Closing an energy window from both sides: 8 electrons in 7 orbitals of the molecule COC=C=O with its C3–C4 bond stretched to 1.75 Å

The molecule C₃H₄O₂ (SMILES COC=C=O, with its heavy atoms numbered from the left), with its C3–C4 bond stretched from 1.30 to 1.75 Å. Bond lengths in Å: C4–O5 1.17. We keep 8 electrons in 7 localized RHF/6-31G orbitals, and freeze the other 30. Filled in the mean field: 1 = σ(C3–C4), 2 = sp(O5), 3 = π(C4–O5), 4 = π(C3–C4). Empty: 5 = π*(C4–O5), 6 = π*(C3–C4–O5), 7 = σ*(C3–C4).

H = Σ h_pq E_pq + ½ Σ (pq|rs)(E_pq E_rs − δ_qr E_ps), where E_pq = a_p†a_q + b_p†b_q, and a and b annihilate up and down electrons. Our bounds are for this finite model, defined by these rounded integrals, with h_pq = h_qp, (pq|rs) = (qp|rs) = (rs|pq) and all others zero. Repulsion integrals under 8 were replaced by their mean field. All energies are in millihartree.
h11 = −3359, h22 = −3860, h33 = −3564, h44 = −2490, h55 = −3134, h66 = −2916, h77 = −2500, h12 = 44, h13 = −1, h14 = −8, h16 = 20, h17 = 197, h24 = −2, h27 = 35, h34 = −3, h35 = 180, h46 = 329, h47 = −28, h56 = −1, h57 = −13, h67 = 7
(11|11) = 624, (11|22) = 254, (11|33) = 343, (11|44) = 420, (11|55) = 467, (11|66) = 462, (11|77) = 542, (22|22) = 892, (22|33) = 617, (22|44) = 200, (22|55) = 475, (22|66) = 383, (22|77) = 213, (33|33) = 614, (33|44) = 245, (33|55) = 528, (33|66) = 417, (33|77) = 276, (44|44) = 453, (44|55) = 304, (44|66) = 370, (44|77) = 475, (55|55) = 571, (55|66) = 464, (55|77) = 368, (66|66) = 477, (66|77) = 418, (77|77) = 621
(13|13) = 16, (14|14) = 42, (15|15) = 55, (16|16) = 42, (17|17) = 126, (23|23) = 74, (25|25) = 46, (26|26) = 30, (35|35) = 155, (36|36) = 11, (46|46) = 104, (47|47) = 27, (56|56) = 19, (57|57) = 21, (67|67) = 28
(11|16) = −8, (11|17) = −60, (11|27) = 10, (11|35) = 107, (11|46) = −42, (11|47) = 12, (11|67) = 13, (22|17) = −45, (22|27) = −41, (22|35) = −205, (22|46) = −79, (33|12) = −9, (33|17) = −72, (33|27) = −20, (33|35) = −111, (33|46) = −90, (33|47) = 8, (44|14) = 8, (44|17) = 48, (44|27) = 12, (44|35) = 51, (44|46) = 69, (55|12) = −9, (55|14) = −9, (55|16) = −10, (55|17) = −108, (55|27) = −8, (55|35) = 17, (55|46) = −100, (55|47) = 11, (66|16) = −9, (66|17) = −61, (66|35) = 31, (66|46) = −58, (66|47) = 8, (66|67) = 9, (77|17) = 57, (77|27) = 17, (77|35) = 77, (77|46) = 54, (77|67) = 10
(13|15) = 29, (13|37) = −9, (13|57) = −17, (14|16) = −25, (14|17) = 11, (14|46) = 12, (14|47) = 9, (14|67) = 30, (15|25) = −13, (15|37) = −16, (15|57) = −33, (16|17) = 8, (16|26) = −9, (16|47) = 17, (16|67) = −24, (17|35) = −32, (17|46) = 88, (17|47) = −8, (23|25) = −55, (27|35) = 15, (35|46) = −9, (37|57) = 10, (45|56) = −9

We want a narrow window on the energy E of the lowest singlet. Is the lower bound or the trial state more at fault? The variational 2-RDM (two-electron reduced density matrix) lower bound, or bootstrap, is a semidefinite program. Its unknowns are the one- and two-body moments (expectation values), and it minimizes ⟨H⟩ under conditions that the true state meets. The moments that it finds, the minimizer, need not be those of any state. They can be taken real, and averaged over spin rotations. We start with the sum rules ⟨N⟩ = 8, ⟨E_pq N⟩ = 8⟨E_pq⟩ and ⟨S²⟩ = 0, and with ⟨O†O⟩ ≥ 0 for every O that removes two electrons (the P condition), adds two (Q) or moves one (G). At each step we try further conditions, going on to larger ones, up to a limit, if none gains much. We shortlist them by their results, and from that list keep the cheapest that gains at least half as much as the best. We then try some larger trial states, and take the smallest that would gain more than that condition did. As if full CI were out of reach, we allow at most 416 coefficients.

For orbital 1, say, α1 = a1†a1, β1 = b1†b1, α1′ = 1 − α1, n1 = E11, m1 = 2 − n1, S1 is its spin, and z1, s1 and d1 project on zero, single and double occupation. A configuration lists the number of electrons in each orbital. The upper bound comes from a cheap configuration-interaction (CI) trial state, here CI in the configurations 2222000, 2202200, 1221011, 2220020, 0222002 and 1212101, at −15977.378. Its main configurations, with their weights rounded down, are 2222000 94.4%, 2202200 2.1%, 1221011 1.4%, 2220020 1.3%, 0222002 0.44%, 1212101 0.17%. We start from the minimizer's likeliest configuration, and add others, now and later, in order of their gains in perturbation theory. Numbers are computed in floating point unless they are called proved. Proved bounds are rounded outwards. Unproved energies and gains can be off by 1 in their last digit, as we round them so that they add up. Working uses the printed numbers, an expectation value given without working uses the unrounded moments, and a 0 may be a small number rounded.

Step 1. P, Q and G give −16012.790, which leaves a gap of 35.412. We show a few of the moments, rounded, in units of 10⁻⁴. We mostly pick ones that differ a lot from the trial state's, or that a test below depends on.
moment | meaning | trial state | minimizer
d5 | π*(C4–O5) doubly occupied | 215 | 363
m4 | holes in π(C3–C4) | 420 | 1239
n6 | electrons in π*(C3–C4–O5) | 420 | 1212
z1 | σ(C3–C4) empty | 44 | 157
S1·S5 | spin correlation of σ(C3–C4) and π*(C4–O5) | 1 | 50
S1·S7 | spin correlation of σ(C3–C4) and σ*(C3–C4) | −89 | −200
E71E64 | electrons from σ(C3–C4) to σ*(C3–C4) and from π(C3–C4) to π*(C3–C4–O5) | −2163 | −3032
Against the trial state, the minimizer changes the terms of H that move no electrons by +61.59. Among the others, it saves most on moving two electrons from σ(C3–C4) and π(C3–C4) to π*(C3–C4–O5) and σ*(C3–C4) (−15.95), then an electron from π(C3–C4) to π*(C3–C4–O5) (−14.53), then an electron from σ(C3–C4) to σ*(C3–C4) (−12.45).
With K = n5 + n6 + n7 electrons excited, ⟨K(K − 1)⟩/⟨K⟩ would be 1 for double excitations alone. It is 1.00 in the trial state and 2.35 in the minimizer, whose excitations come in larger bunches.

Erdahl's T1 condition is ⟨O†O + OO†⟩ ≥ 0 for any sum O of products of three annihilators. The three-body terms cancel. T2 is like T1, but for products of a creator followed by two annihilators. The negative eigenvalues of the whole T1 matrix, over spin orbitals, add up to −4721 in those units, with most weight on products of the orbitals 366 (8%), 145 (8%), 367 (7%) and 157 (6%). Those of T2 add up to −25733, led by 4†36 (6%), 6†45 (4%), 1†36 (3%) and 6†46 (3%).

To find the numbered tests, we scan thousands of simple inequalities at the minimizer, and pick a few that it breaks, favouring short ones with a large estimated gain.

(1) The spin of σ(C3–C4) can couple to π*(C4–O5) only while that holds one electron, and S1·S5 is −¾ in a singlet and ¼ in a triplet. So S1·S5 ≤ ¼ s5.
⟨¼ s5 − S1·S5⟩ = ¼(61) − 50 ≈ −35, which is impossible. The trial state gives 3.2.

(2) The spin of σ(C3–C4) can't pair fully with π(C3–C4) and σ*(C3–C4) at once. They have spin j ≤ 1, and its product with a spin ½ is at least −(j + 1)/2. So S1·(S4 + S7) ≥ −s1.
⟨s1 + S1·S4 + S1·S7⟩ = 275 + (−128) + (−200) = −53, which is impossible. The trial state gives 18.8. Mixing in 53/71.8 ≈ 74% of the trial state would repair it, so alone it can close at most that much of the gap.

Braces limit O to some orbitals. Three sets in braces give the orbitals for each of O's three factors. Doublet or quartet limits O to that spin. We can ask that a few orbitals have a positive reduced density matrix, with only the electron numbers and spins that the other orbitals can complete. Its higher moments are new unknowns, shared with any other condition on those orbitals.
A condition's cost is its number of Lagrange multipliers: one for an equation or inequality, and r(r + 1)/2 for each spin block with r rows, which makes 3724 for P, Q and G. Its least eigenvalue is that of its matrix at the current minimizer, in the moments' units, with a row for each distinct product of operators. Its gain is the rise in the bound when we add it and solve again. A density matrix has a row for each allowed state. Higher moments are chosen to make the least eigenvalue as large as possible, even where kept conditions share them.
To search for good orbitals for a type of condition, we estimate the gains of many choices, solve with up to three of the most promising, and list the best. Other candidates may just take the orbitals of a numbered test. In all we solve with 14 conditions, and list 8.
condition | cost | least eigenvalue | gain
(2) alone | 1 | – | 0.177
density matrix of {1,5} | 15 | −17 | 0.364
(1) for every choice of orbitals | 42 | – | 0.586
density matrix of {1,4,7} | 105 | −5.6 | 1.366
quartet T2 on {1,3,5}†{1,5,7}{3,5,7} | 171 | −62 | 1.843
T2 on {1,4,6}†{7}{1,4,6} | 216 | −68 | 1.275
T2 on {1,3,5} | 423 | −69 | 1.143
T1 on {1,4,5}{3,4,7}{1,3,5,7} | 721 | −93 | 3.720
We keep T1 on {1,4,5}{3,4,7}{1,3,5,7}, and the gap falls to 31.692.

We can also lower the upper bound. The trial state has 8 coefficients, one for each spin-adapted configuration, and we try some with more.
trial state | coefficients | fall in energy
the same CI with 2221010, 0222200, 0222020 and 2212100 added | 12 | 7.875
CI with no singly occupied orbital (DOCI) | 35 | −11.636
CI with a fixed number of electrons in each group of orbitals (2 in {1,7}, 2 in {2}, 2 in {3,5}, 2 in {4,6}) | 37 | 15.256
CISD (up to two electrons moved from 2222000) | 91 | 13.465
We move to the same CI with 2221010, 0222200, 0222020 and 2212100 added, at −15985.253, and the gap falls to 23.817.

Step 2.
moment | meaning | trial state | minimizer
d5 | π*(C4–O5) doubly occupied | 238 | 340
d6 | π*(C3–C4–O5) doubly occupied | 190 | 400
m3n6 | holes in π(C4–O5) times electrons in π*(C3–C4–O5) | 0 | 1133
n5n6 | electrons in π*(C4–O5) times electrons in π*(C3–C4–O5) | 0 | 1131
E64 | an electron from π(C3–C4) to π*(C3–C4–O5) | −1151 | −1714
⟨K(K − 1)⟩/⟨K⟩ is 2.14, against 0.92 in the trial state.

The negative eigenvalues of T1 add up to −2922, led by 366 (12%), 445 (10%), 367 (7%) and 145 (7%). Those of T2 add up to −17339, led by 4†36 (8%), 6†45 (8%), 6†46 (4%) and 5†36 (3%).

(3) The spin of π*(C3–C4–O5) can couple to π*(C4–O5) only while that holds one electron. So S5·S6 ≤ ¼ s5.
⟨¼ s5 − S5·S6⟩ = ¼(84) − 47 = −26, which is impossible. The trial state gives 8.4. So alone it can close at most 26/34.4 ≈ 76% of the gap.

(4) W = 2 S4·S6 + S6·S7 vanishes unless π*(C3–C4–O5) has an unpaired electron. If only orbital 4 has one too, W ≥ −3/2, and if only 7 has, W ≥ −¾. If both have, W is ¾ in the quartet and −¾ ± ½√3 in the doublets. So, rounding down, W ≥ −(13/8) s6.
⟨(13/8) s6 + 2 S4·S6 + S6·S7⟩ = (13/8)(399) + 2(−313) + (−112) ≈ −90, which is impossible. The trial state gives 20.1.

We solve with 14 conditions, and list 9.
condition | cost | least eigenvalue | gain
(3) alone | 1 | – | 0.113
(3) for every choice of orbitals | 42 | – | 0.152
density matrix of {4,6,7} | 105 | −3.7 | 1.222
quartet T2 on {1,3,5}†{1,5,7}{3,5,7} | 171 | −35 | 0.948
T1 on {4,7}{1,4,6}{1,6,7} | 181 | −62 | 1.805
(4) for every choice of orbitals | 210 | – | 0.261
T2 on {1,6,7}†{4,6}{1,6,7} | 681 | −90 | 1.751
quartet T2 on {1,3,4,6}†{1,4,6,7}{3,4,6,7} | 820 | −170 | 2.958
density matrix of {1,4,6,7} | 902 | −2.4 | 3.442
We keep T1 on {4,7}{1,4,6}{1,6,7}, and the gap falls to 22.012.

trial state | coefficients | fall in energy
the same CI with 1222001 and 0220022 added | 14 | 3.428
the same CI with 1222001, 0220022, 1201211 and 2220002 added | 17 | 5.498
multireference CISD (up to two electrons moved from 2222000, 2202200 or 2220020) | 202 | 11.646
CISDT (up to three electrons moved from 2222000) | 255 | 8.401
We move to the same CI with 1222001 and 0220022 added, at −15988.681, and the gap falls to 18.584.

Step 3.
moment | meaning | trial state | minimizer
d5 | π*(C4–O5) doubly occupied | 234 | 344
m3n6 | holes in π(C4–O5) times electrons in π*(C3–C4–O5) | 0 | 1067
m4n5 | holes in π(C3–C4) times electrons in π*(C4–O5) | 0 | 1082
n5n6 | electrons in π*(C4–O5) times electrons in π*(C3–C4–O5) | 0 | 1075
E53² | a pair from π(C4–O5) to π*(C4–O5) | −2845 | −3332
Against the trial state, the minimizer changes the terms of H that move no electrons by +36.76. Among the others, it saves most on moving a pair from π(C4–O5) to π*(C4–O5) (−7.54), then an electron from σ(C3–C4) to σ*(C3–C4) (−7.11), then a pair from π(C3–C4) to π*(C3–C4–O5) (−6.67).
⟨K(K − 1)⟩/⟨K⟩ is 2.04, against 0.91 in the trial state.

The negative eigenvalues of T1 add up to −2585, led by 366 (13%), 445 (11%), 367 (9%) and 145 (8%). Those of T2 add up to −14926, led by 4†36 (9%), 6†45 (8%), 6†46 (3%) and 5†35 (3%).

(5) W = S5·S7 − S5·S6 vanishes unless π*(C4–O5) has an unpaired electron. If only orbital 7 has one too, W ≥ −¾, and if only 6 has, W ≥ −¼. If both have, W is 0 in the quartet and ±½√3 in the doublets. So, rounding down, W ≥ −⅞ s5.
⟨⅞ s5 + S5·S7 − S5·S6⟩ = ⅞(85) + (−54) − 55 ≈ −35, which is impossible. The trial state gives 17.7.

(6) This tests the amplitude for moving a pair from π(C3–C4) to π*(C3–C4–O5) with the T1 operators u = a3a6b6, v = a3a5b5 and w = a3a4b4, writing (u,v) for ⟨u†v + vu†⟩.
(u,u) = ⟨α3α6β6 + α3′α6′β6′⟩ = ⟨½ m3 + d6 − ½ m3n6⟩ = ½(674) + 364 − ½(1067) = 167.5
(v,v) = ⟨α3α5β5 + α3′α5′β5′⟩ = ⟨½ m3 + d5 − ½ m3n5⟩ = ½(674) + 344 − ½(1282) = 40
(w,w) = ⟨α3α4β4 + α3′α4′β4′⟩ = ⟨1 − ½ m3 − m4 + z4 + ½ m3m4⟩ = 10000 − ½(674) − 1238 + 353 + ½(964) = 9260
(u,v) = ⟨a6†b6†b5a5⟩ = ⟨½ E65²⟩ = ½(73) = 36.5
(u,w) = ⟨a6†b6†b4a4⟩ = ⟨½ E64²⟩ = ½(−3381) = −1690.5
(v,w) = ⟨a5†b5†b4a4⟩ = ⟨½ E54²⟩ = ½(265) = 132.5
For O = 5u − 2v + w, (O,O) = 25(167.5) + 4(40) + 9260 − 20(36.5) + 10(−1690.5) − 4(132.5) = −4557.5, which is impossible. The trial state gives 6768.

T2′ extends T2 by letting each of its two squares add its own single annihilators, on any of the same orbitals, to O.
We solve with 18 conditions, and list 9. From a long list like this one we also drop some at random, but never the best of all.
condition | cost | least eigenvalue | gain
quartet T2 on {4,5,6}†{3,5,6}{4,5,6} | 171 | −153 | 0.476
(5) for every choice of orbitals | 210 | – | 0.046
T1 on {3,4,5,6} | 220 | −168 | 0.609
density matrix of {1,4,6,7} | 902 | −1.0 | 1.637
density matrix of {3,4,5,6} | 902 | −8.3 | 1.660
quartet T2 on {1,3,4,6}†{1,4,5,6,7}{3,4,5,6,7} | 1830 | −162 | 2.690
T1 on {1,3,4,5,6,7} | 2695 | −184 | 3.254
T2′ on {3,4,5,6} | 2928 | −391 | 1.090
T2′ on {1,3,5,6} | 2928 | −339 | 1.686
We keep the density matrix of {3,4,5,6}, and the gap falls to 16.924.

trial state | coefficients | fall in energy
the same CI with 1201211, 2220002, 2200220 and 2022200 added | 19 | 3.508
CISD (up to two electrons moved from 2222000) | 91 | 2.162
multireference CISD (up to two electrons moved from 2222000, 2202200 or 2220020) | 202 | 8.218
CISDT (up to three electrons moved from 2222000) | 255 | 4.973
We move to the same CI with 1201211, 2220002, 2200220 and 2022200 added, at −15992.189, and the gap falls to 13.416.

Step 4.
moment | meaning | trial state | minimizer
m4 | holes in π(C3–C4) | 827 | 1204
n6 | electrons in π*(C3–C4–O5) | 814 | 1135
m1n5 | holes in σ(C3–C4) times electrons in π*(C4–O5) | 73 | 415
m1n7 | holes in σ(C3–C4) times electrons in σ*(C3–C4) | 474 | 657
E71 | an electron from σ(C3–C4) to σ*(C3–C4) | 916 | 1134
⟨K(K − 1)⟩/⟨K⟩ is 1.41, against 0.96 in the trial state.

The negative eigenvalues of T1 add up to −1174, led by 156 (15%), 347 (12%), 157 (6%) and 137 (6%). Those of T2 add up to −5949, led by 1†34 (3%), 3†16 (3%), 5†35 (3%) and 5†17 (3%).

(7) This tests the amplitude for moving two electrons from σ(C3–C4) and π*(C4–O5) to π(C4–O5) and σ*(C3–C4) with the T1 operators u = a1b5a7, v = a4b5a6 and w = a3a7b7.
(u,u) = ⟨α1β5α7 + α1′β5′α7′⟩ = ⟨½ m1 − ¼ m1n5 − ¼ m1n7 + ¼ n5n7 − ⅓ S1·S5 + ⅓ S1·S7 − ⅓ S5·S7⟩ = 36
(v,v) = ⟨α4β5α6 + α4′β5′α6′⟩ = ⟨½ m4 − ¼ m4n5 − ¼ m4n6 + ¼ n5n6 − ⅓ S4·S5 + ⅓ S4·S6 − ⅓ S5·S6⟩ = 55
(w,w) = ⟨α3α7β7 + α3′α7′β7′⟩ = ⟨½ m3 + d7 − ½ m3n7⟩ = 285
(u,v) = ⟨a1†a7†a6a4⟩ = ⟨⅙ E14E76 − ⅙ E74E16⟩ = −31
(u,w) = ⟨−a3†b7†b5a1⟩ = ⟨−⅓ E31E75 − ⅙ E71E35⟩ = −93
(v,w) = 0
For O = 6u + 3v + 2w, (O,O) = 36(36) + 9(55) + 4(285) + 36(−31) + 24(−93) + 12(0) = −417, which is impossible. The trial state gives 594. So alone it can close at most 417/1011 ≈ 41% of the gap.

We solve with 13 conditions, and list 7.
condition | cost | least eigenvalue | gain
(7) alone | 1 | – | 0.092
T1 on {5,7}{6,7}{1,3,4} | 276 | −23 | 0.368
T2 on {1,4,6} | 423 | −14 | 0.152
T2 on {1,3,5}†{1,5,7}{1,3,5,7} | 1206 | −46 | 0.970
T1 on {1,3,6}{1,5,7}{1,3,4,7} | 1299 | −45 | 1.287
T1 on {1,3,4,5,6,7} | 2695 | −54 | 2.237
quartet T2 on {1,3,4,5,7}†{1,4,5,6,7}{3,4,5,6,7} | 2850 | −45 | 2.185
We keep T1 on {1,3,6}{1,5,7}{1,3,4,7}, and the gap falls to 12.129.

trial state | coefficients | fall in energy
the same CI with 1220021, 2201210, 1211111 and 0221012 added | 27 | 2.305
the same CI with 1220021, 2201210, 1211111, 0221012, 2022020, 0202202, 1202201 and 2112101 added | 32 | 3.839
CI with a fixed number of electrons in each group of orbitals (2 in {1,7}, 2 in {2}, 2 in {3,5}, 2 in {4,6}) | 37 | 0.445
CI with at most two singly occupied orbitals | 245 | −20.056
We move to the same CI with 1220021, 2201210, 1211111 and 0221012 added, at −15994.494, and the gap falls to 9.824.

We stop here, at our limit of four steps.

These four additions cost 3103. Leaving out each addition in turn would lose 0.288, 1.164, 1.438 and 1.287. For comparison, with the last trial state, P, Q and G would leave 8.746 with all of T1 at a cost of 6958, or 4.639 with all of T2′ at a cost of 74781.

For the conditions that we kept, the Lagrange multipliers write H as a constant plus terms with nonnegative expectation values (a sum-of-squares certificate, too long to print). Rounding them and the trial state, checking in exact arithmetic and rounding the result outwards proves −16004.319 ≤ E ≤ −15994.493.
Evaluating the certificate in the trial state shows where the remaining gap is, rounded so as to add up: 0.513 in P, 2.167 in Q, 4.362 in G, 0.583 in T1 on {1,4,5}{3,4,7}{1,3,5,7}, 0.479 in T1 on {4,7}{1,4,6}{1,6,7}, 0.531 in the density matrix of {3,4,5,6} and 1.189 in T1 on {1,3,6}{1,5,7}{1,3,4,7}. Full CI, which is affordable here, gives −15998.611, so 4.117 of the gap is the trial state's own error.